BH₂⁶⁺ as an unsymmetric line, lowest π state: a lower bound from the local energy, built term by term

An electron moves around these fixed nuclei, with positions (x, y, z) in bohr:
  1: charge 5 at (0, 0, 0.01)
  2: charge 1 at (0, 0, 2.41)
  3: charge 1 at (0, 0, −3.35)
E is the lowest level that is odd in x. In atomic units, without the constant repulsion between the nuclei, H = −∇²/2 + V, where V is the sum over the nuclei of −(charge)/(distance from the nucleus). The lowest such state is χ = x times a positive function, as it has no nodes beyond those that its symmetry forces. Since ∇²χ = 0, ∇²(χf) = χΔf, where Δf = ∇²f + 2∇χ·∇f/χ.
A variational calculation with many Gaussians gives E ≈ −3.8169 (computed). The task is to prove a lower bound without a basis set.

Terms that are alike share a coefficient, and are written as sums:
  Σ is over all the nuclei
  Σ_A is over nucleus 1
  Σ_B is over nucleus 2
  Σ_C is over nucleus 3
  Σ_K is over the pair (1, 2), 2.4 apart
  Σ_L is over the pair (1, 3), 3.4 apart
  Σ_M is over the pair (2, 3), 5.8 apart
  Σ_T is over the triple (1, 2, 3)
Inside a sum, a, b and d are the electron's distances from the first, second and third nucleus. So |∇a| = 1 and Δa = 4/a, and c = ∇a·∇b is the cosine of the angle between the directions to the two nuclei. Also r² = x² + y² + z².

The local energy of φ = χ exp(−S) is
  W = Hφ/φ = V + ΔS/2 − |∇S|²/2.
For any state ψ of this symmetry, integration by parts gives ⟨ψ|H − W|ψ⟩ = ∫|∇ψ − ψ∇φ/φ|²/2 ≥ 0, so E ≥ inf W (Barta's inequality). Here S must be finite inside the region. It may have cusps, but no kink across a surface, which would add a delta function to W. W is concave in the coefficients of S, so optimizing them is a convex problem with one constraint for each configuration, and only a few constraints are active. Adding a multiple of f to S changes W at the rate Δf/2 − ∇S·∇f. It can raise the best bound by at most its coefficient times the sum of these rates, weighted by the active constraints' Lagrange multipliers. Limits are for ε → 0⁺. Where W diverges, the constraint is that its leading coefficient is not negative, and the rates are those of that coefficient. The rates use the printed coefficients. Multipliers and optimized values are only computed. The multipliers add up to 1, apart from those where W diverges, and negligible ones are left out. “Proved” means that W ≥ the bound was verified for all configurations by interval arithmetic on boxes, with 1/r as a coordinate far away, and with each pole bounded through its coefficient. Proved bounds are rounded down, and the gaps and their percentages come from the bounds and E as printed.

Start with S = α Σ_A(a) + β Σ_B(a) + γ Σ_C(a), a product of orbitals on all the nuclei. W's poles at the nuclei must not be negative, so α ≥ 5/2, β ≥ 1/2 and γ ≥ 1/2. But far away all the ∇a are parallel, so |∇S|² tends to at least 49/4, and the best bound is only −49/8. S needs each cusp only near its own nucleus.

Each new term comes from a scan of simple ones, with additive constants sized from the variational calculation. Every candidate in turn is added, with all the coefficients roughly optimized, and one is picked by how close its bound comes to the computed E, with a penalty for a long formula. The other candidates shown are sampled afterwards, favouring those that gain, but leaving out any that beat it or nearly tie. Pairs of the candidates shown are tried too, though some may be skipped. A pair is kept only if it looks clearly better than those tried that include the term picked and have no tiny coefficient. The search also tries dropping a term that it added earlier. These tries are reported only when they are adopted.

Round 1. About 270 candidates are tried for a term δf, including these:
  f = ln(Σ_A(exp(−2.5a)) + 1.5 Σ_B(exp(−2.5a)) + Σ_C(exp(−2.5a))).
  f = ln(Σ(1/(5 + a))), for which, with m for the sum, ∇m = Σ((−1/(5 + a)²)∇a), Δm = Σ(2/(5 + a)³ − 4/(a(5 + a)²)) and Δf = Δm/m − |∇m|²/m².
  f = Σ_M(a/(3 + b)), Δf = Σ_M(4/(a(3 + b)) − 4a/(b(3 + b)²) − 2c/(3 + b)² + 2a/(3 + b)³).
  f = ln(Σ(exp(−2a))), for which, with m for the sum, ∇m = Σ((−2 exp(−2a))∇a), Δm = Σ((4 − 8/a) exp(−2a)) and Δf = Δm/m − |∇m|²/m².
  f = Σ_L(1/(a² + b²)), Δf = Σ_L(−20/(a² + b²)² + 8a²/(a² + b²)³ + 8b²/(a² + b²)³ + 16abc/(a² + b²)³).
With all the coefficients optimized again:
  f | best δ | bound
  ln(Σ_A(exp(−2.5a)) + 1.5 Σ_B(exp(−2.5a)) + Σ_C(exp(−2.5a))) | −0.18 | −3.868
  ln(Σ(1/(5 + a))) | −9.1 | −3.976
  Σ_M(a/(3 + b)) | −1.9 | −5.398
  ln(Σ(exp(−2a))) | −0.23 | −3.844
  Σ_L(1/(a² + b²)) | no gain (meaning under about 1% of what is left to gain)
Keep ln(Σ(exp(−2a))), so that S = α Σ_A(a) + β Σ_B(a) + γ Σ_C(a) + δ ln(Σ(exp(−2a))).
With δ = −0.23, γ = 0.042, β = 0.07 and α = 2.045, E ≥ −3.845 is proved, which leaves a gap of 0.028 to the computed E.
At the optimum, the active constraints are:
  (1) (1.03, 0, 0.48), 1.1 from nucleus 1: multiplier 0.72
  (2) (0.6, 0, −0.9), 1.1 from nucleus 1: multiplier 0.28
  (3) (ε, 0, 0.01), on nucleus 1: εW → 2α − 3.96δ − 5 (to three digits), multiplier 0.36
  (4) (ε, 0, −3.35), on nucleus 3: εW → 2γ − 4δ − 1 (to three digits), multiplier 0.017

Round 2. About 270 candidates are tried for a term ηf, including these:
  f = ln(0.2 Σ_A(exp(−3a)) + Σ_B(exp(−3a)) + Σ_C(exp(−3a))).
  f = Σ_L((a − b)²), Δf = Σ_L(20 − 8a/b − 8b/a − 4c).
  f = Σ_L(1/(0.5 + ab)), Δf = Σ_L(−4a/(b(0.5 + ab)²) − 4b/(a(0.5 + ab)²) − 2c/(0.5 + ab)² + 2a²/(0.5 + ab)³ + 2b²/(0.5 + ab)³ + 4abc/(0.5 + ab)³).
  f = ln(0.03 Σ_A(exp(−5a)) + Σ_B(exp(−5a)) + Σ_C(exp(−5a))).
  f = ln(Σ_A(exp(−2a)) + 30 Σ_B(exp(−2a)) + Σ_C(exp(−2a))).
With all the coefficients optimized again:
  f | rates at (1), (2), (3), (4) | weighted sum | best η | bound
  ln(0.2 Σ_A(exp(−3a)) + Σ_B(exp(−3a)) + Σ_C(exp(−3a))) | 2.7, 2.3, −6.0, −6.0 | 0.33 | 0.053 | −3.8318
  Σ_L((a − b)²) | −0.93, 12, −13, −13 | −2.2 | −0.0015 | −3.8419
  Σ_L(1/(0.5 + ab)) | 0.32, 0.078, −27, −27 | −9.9 | −0.0086 | −3.8392
  ln(0.03 Σ_A(exp(−5a)) + Σ_B(exp(−5a)) + Σ_C(exp(−5a))) | 5.5, 4.0, −10, −10 | 1.3 | 0.015 | −3.8373
  ln(Σ_A(exp(−2a)) + 30 Σ_B(exp(−2a)) + Σ_C(exp(−2a))) | −0.10, 1.9, −3.2, −4.0 | −0.76 | −0.0096 | −3.8401
Keep ln(0.2 Σ_A(exp(−3a)) + Σ_B(exp(−3a)) + Σ_C(exp(−3a))), so that S = α Σ_A(a) + β Σ_B(a) + γ Σ_C(a) + δ ln(Σ(exp(−2a))) + η ln(0.2 Σ_A(exp(−3a)) + Σ_B(exp(−3a)) + Σ_C(exp(−3a))).
With η = 0.053, δ = −0.312, γ = 0.037, β = 0.06 and α = 2.041, E ≥ −3.8323 is proved, which leaves a gap of 0.015.
At the optimum, the active constraints are:
  (1) (0.9, 0, 0.15), 0.91 from nucleus 1: multiplier 0.71
  (2) (0.65, 0, −0.61), 0.90 from nucleus 1: multiplier 0.2
  (3) (0.96, 0, 0.94), 1.3 from nucleus 1: multiplier 0.09
  (4) (ε, 0, 0.01), on nucleus 1: εW → 2α − 3.96δ − 5.98η − 5 (to three digits), multiplier 0.19
  (5) (ε, 0, −3.35), on nucleus 3: εW → 2γ − 4δ − 6η − 1 (to three digits), multiplier 0.013

Round 3. About 260 candidates are tried for a term ζf, including these:
  f = Σ_M(1/(a + b)), Δf = Σ_M(−4/(a(a + b)²) − 4/(b(a + b)²) + 4(1 + c)/(a + b)³).
  f = Σ_L(ln(0.2 + (a − b)²)), Δf = Σ_L(8(a − b)/(a(0.2 + (a − b)²)) − 8(a − b)/(b(0.2 + (a − b)²)) + 4(1 − c)/(0.2 + (a − b)²) + 8(a − b)²(c − 1)/(0.2 + (a − b)²)²).
  f = ln(Σ(1/(0.3 + a²))), for which, with m for the sum, ∇m = Σ((−2a/(0.3 + a²)²)∇a), Δm = Σ(8a²/(0.3 + a²)³ − 10/(0.3 + a²)²) and Δf = Δm/m − |∇m|²/m².
  f = Σ_L(ln(0.5 + (a − b)²)), Δf = Σ_L(8(a − b)/(a(0.5 + (a − b)²)) − 8(a − b)/(b(0.5 + (a − b)²)) + 4(1 − c)/(0.5 + (a − b)²) + 8(a − b)²(c − 1)/(0.5 + (a − b)²)²).
With all the coefficients optimized again:
  f | rates at (1), (2), (3), (4), (5) | weighted sum | best ζ | bound
  Σ_M(1/(a + b)) | 0.0067, −0.015, 0.0032, 0, −0.060 | 0.0013 | 2.0 | −3.8294
  Σ_L(ln(0.2 + (a − b)²)) | −0.21, 1.6, −0.40, −1.2, −1.2 | −0.11 | −0.0058 | −3.8314
  ln(Σ(1/(0.3 + a²))) | 0.97, 0.91, 0.84, 0, 0 | 0.95 | 0.0062 | −3.8301
  Σ_L(ln(0.5 + (a − b)²)) | −0.19, 1.5, −0.39, −1.1, −1.1 | −0.093 | −0.0048 | −3.8315
Keep Σ_M(1/(a + b)), so that S = α Σ_A(a) + β Σ_B(a) + γ Σ_C(a) + δ ln(Σ(exp(−2a))) + η ln(0.2 Σ_A(exp(−3a)) + Σ_B(exp(−3a)) + Σ_C(exp(−3a))) + ζ Σ_M(1/(a + b)).
With ζ = 2, η = 0.053, δ = −0.314, γ = 0.094, β = 0.115 and α = 2.037, E ≥ −3.8297 is proved, which leaves a gap of 0.013.
At the optimum, the active constraints are:
  (1) (0.92, 0, 0.17), 0.93 from nucleus 1: multiplier 0.71
  (2) (0, 0, −0.75), 0.76 from nucleus 1: multiplier 0.16
  (3) (1.1, 0, 0.9), 1.4 from nucleus 1: multiplier 0.12
  (4) (0, 0, 4.9), 2.5 from nucleus 2: multiplier 0.01
  (5) (ε, 0, 0.01), on nucleus 1: εW → 2α − 3.96δ − 5.98η − 5 (to three digits), multiplier 0.2
  (6) (ε, 0, −3.35), on nucleus 3: εW → 2γ − 4δ − 6η − 0.0603ζ − 1 (to three digits), multiplier 0.0082

Round 4. About 260 candidates are tried for a term κf, including these:
  f = ln(0.03 Σ_A(exp(−5a)) + Σ_B(exp(−5a)) + Σ_C(exp(−5a))).
  f = Σ_M(ln(a² + b²)), Δf = Σ_M(20/(a² + b²) − 4a²/(a² + b²)² − 4b²/(a² + b²)² − 8abc/(a² + b²)²).
  f = Σ_K(ln(a² + b²)), Δf = Σ_K(20/(a² + b²) − 4a²/(a² + b²)² − 4b²/(a² + b²)² − 8abc/(a² + b²)²).
One more from the sample is left out, because its weighted sum of rates is unreliable.
With all the coefficients optimized again:
  f | rates at (1), (2), (3), (4), (5), (6) | weighted sum | best κ | bound
  ln(0.03 Σ_A(exp(−5a)) + Σ_B(exp(−5a)) + Σ_C(exp(−5a))) | 2.2, −0.53, 1.6, 9.4, −10, −10 | −0.32 | −0.0040 | −3.8282
  Σ_M(ln(a² + b²)) | −0.035, 0.43, −0.34, −0.68, 0, 0 | −0.0037 | no gain
  Σ_K(ln(a² + b²)) | 0.027, −1.2, 0.21, −1.1, 0, 0 | −0.16 | −0.026 | −3.8277
Keep Σ_K(ln(a² + b²)), so that S = α Σ_A(a) + β Σ_B(a) + γ Σ_C(a) + δ ln(Σ(exp(−2a))) + η ln(0.2 Σ_A(exp(−3a)) + Σ_B(exp(−3a)) + Σ_C(exp(−3a))) + ζ Σ_M(1/(a + b)) + κ Σ_K(ln(a² + b²)).
With κ = −0.025, ζ = 1.4, η = 0.052, δ = −0.308, γ = 0.0847, β = 0.1265 and α = 2.046, E ≥ −3.8281 is proved, which leaves a gap of 0.011.
At the optimum, the active constraints are:
  (1) (0.82, 0, 0.12), 0.83 from nucleus 1: multiplier 0.69
  (2) (0.9, 0, −0.5), 1.0 from nucleus 1: multiplier 0.25
  (3) (0, 0, 1), 0.99 from nucleus 1: multiplier 0.04
  (4) (0, 0, 4.7), 2.3 from nucleus 2: multiplier 0.02
  (5) (ε, 0, 0.01), on nucleus 1: εW → 2α − 3.96δ − 5.98η − 5 (to three digits), multiplier 0.13
  (6) (ε, 0, −3.35), on nucleus 3: εW → 2γ − 4δ − 6η − 0.0603ζ − 1 (to three digits), multiplier 0.013

Round 5. About 250 candidates are tried for a term νf, including these:
  f = Σ_L(ln(0.2 + ab)), Δf = Σ_L(4a/(b(0.2 + ab)) + 4b/(a(0.2 + ab)) + 2c/(0.2 + ab) − a²/(0.2 + ab)² − b²/(0.2 + ab)² − 2abc/(0.2 + ab)²).
  f = Σ_M((a − b)⁴), Δf = Σ_M(16(a − b)³/a − 16(a − b)³/b + 24(1 − c)(a − b)²).
  f = Σ_L(ab/(a + b)), Δf = Σ_L(4a/(b(a + b)) + 4b/(a(a + b)) + 2c/(a + b) − 2a(3 + c)/(a + b)² − 2b(3 + c)/(a + b)² + 4ab(1 + c)/(a + b)³).
  f = ln(Σ(1/(0.3 + a²))).
  f = Σ_M(ln(a² + b²)).
With all the coefficients optimized again:
  f | rates at (1), (2), (3), (4), (5), (6) | weighted sum | best ν | bound
  Σ_L(ln(0.2 + ab)) | −0.86, −0.63, −1.1, −0.81, 34, 34 | 4.1 | no gain
  Σ_M((a − b)⁴) | 25, 0.070, −350, −480, 0, −1500 | −26 | −0.00013 | −3.8257
  Σ_L(ab/(a + b)) | −0.208, −0.424, −0.311, −1.23, 2.00, 2.00 | −0.00056 | no gain
  ln(Σ(1/(0.3 + a²))) | 0.68, 1.2, −0.065, 1.5, 0, 0 | 0.80 | 0.0060 | −3.8261
  Σ_M(ln(a² + b²)) | 0.036, 0.086, −0.20, −0.69, 0, 0 | 0.025 | 0.011 | −3.8276
Keep Σ_M((a − b)⁴), so that S = α Σ_A(a) + β Σ_B(a) + γ Σ_C(a) + δ ln(Σ(exp(−2a))) + η ln(0.2 Σ_A(exp(−3a)) + Σ_B(exp(−3a)) + Σ_C(exp(−3a))) + ζ Σ_M(1/(a + b)) + κ Σ_K(ln(a² + b²)) + ν Σ_M((a − b)⁴).
With ν = −0.00013, κ = −0.036, ζ = 1, η = 0.05, δ = −0.253, γ = 0.0768, β = 0.1274 and α = 2.149, E ≥ −3.8261 is proved, which leaves a gap of 0.0092.
At the optimum, the active constraints are:
  (1) (0.73, 0, 0.19), 0.75 from nucleus 1: multiplier 0.66
  (2) (0.8, 0, −0.7), 1.1 from nucleus 1: multiplier 0.21
  (3) (1.9, 0, 0.9), 2.1 from nucleus 1: multiplier 0.08
  (4) (2, 0, −1.4), 2.4 from nucleus 1: multiplier 0.03
  (5) (0, 0, −0.12), 0.13 from nucleus 1: multiplier 0.02
  (6) (ε, 0, −3.35), on nucleus 3: εW → 2γ − 4δ − 6η − 0.0603ζ − 1530ν − 1 (to three digits), multiplier 0.014

Round 6. About 250 candidates are tried for a term τf, including these:
  f = ln(Σ_A(exp(−1.2a)) + 0.1 Σ_B(exp(−1.2a)) + Σ_C(exp(−1.2a))).
  f = Σ_L(1/(a² + b²)).
  f = Σ_T(abd/(a + b + d)²).
  f = ln(30 Σ_A(exp(−2.5a)) + Σ_B(exp(−2.5a)) + Σ_C(exp(−2.5a))).
  f = Σ_K((a − b)³), Δf = Σ_K(−12a²/b + 48a + 12b²/a − 48b − 12ac + 12bc).
The rates are left out, because not all their weighted sums are reliable.
With all the coefficients optimized again:
  f | best τ | bound
  ln(Σ_A(exp(−1.2a)) + 0.1 Σ_B(exp(−1.2a)) + Σ_C(exp(−1.2a))) | −0.17 | −3.8232
  Σ_L(1/(a² + b²)) | 0.027 | −3.8256
  Σ_T(abd/(a + b + d)²) | no gain
  ln(30 Σ_A(exp(−2.5a)) + Σ_B(exp(−2.5a)) + Σ_C(exp(−2.5a))) | −0.030 | −3.8245
  Σ_K((a − b)³) | −0.000082 | −3.8256
Some of their pairs, including the one that looked best, as τf + ξg:
  f | g | best τ, ξ | bound
  ln(30 Σ_A(exp(−2.5a)) + Σ_B(exp(−2.5a)) + Σ_C(exp(−2.5a))) | Σ_K((a − b)³) | −0.14, 0.00083 | −3.8217
  ln(Σ_A(exp(−1.2a)) + 0.1 Σ_B(exp(−1.2a)) + Σ_C(exp(−1.2a))) | ln(30 Σ_A(exp(−2.5a)) + Σ_B(exp(−2.5a)) + Σ_C(exp(−2.5a))) | −0.14, −0.027 | −3.8224
  Σ_T(abd/(a + b + d)²) | ln(30 Σ_A(exp(−2.5a)) + Σ_B(exp(−2.5a)) + Σ_C(exp(−2.5a))) | 0.099, −0.10 | −3.8210
Keep Σ_T(abd/(a + b + d)²) and ln(30 Σ_A(exp(−2.5a)) + Σ_B(exp(−2.5a)) + Σ_C(exp(−2.5a))), so that S = α Σ_A(a) + β Σ_B(a) + γ Σ_C(a) + δ ln(Σ(exp(−2a))) + η ln(0.2 Σ_A(exp(−3a)) + Σ_B(exp(−3a)) + Σ_C(exp(−3a))) + ζ Σ_M(1/(a + b)) + κ Σ_K(ln(a² + b²)) + ν Σ_M((a − b)⁴) + τ Σ_T(abd/(a + b + d)²) + ξ ln(30 Σ_A(exp(−2.5a)) + Σ_B(exp(−2.5a)) + Σ_C(exp(−2.5a))).
With ξ = −0.1, τ = 0.095, ν = −0.00007, κ = −0.033, ζ = 0.9, η = 0.011, δ = −0.09, γ = 0.0812, β = 0.1308 and α = 2.0837, E ≥ −3.8212 is proved, which leaves a gap of 0.0043.

In all, S = 2.0837 Σ_A(a) + 0.1308 Σ_B(a) + 0.0812 Σ_C(a) − 0.09 ln(Σ(exp(−2a))) + 0.011 ln(0.2 Σ_A(exp(−3a)) + Σ_B(exp(−3a)) + Σ_C(exp(−3a))) + 0.9 Σ_M(1/(a + b)) − 0.033 Σ_K(ln(a² + b²)) − 0.00007 Σ_M((a − b)⁴) + 0.095 Σ_T(abd/(a + b + d)²) − 0.1 ln(30 Σ_A(exp(−2.5a)) + Σ_B(exp(−2.5a)) + Σ_C(exp(−2.5a)))
gives E ≥ −3.8212. The gap is 0.11% of the binding energy, −E.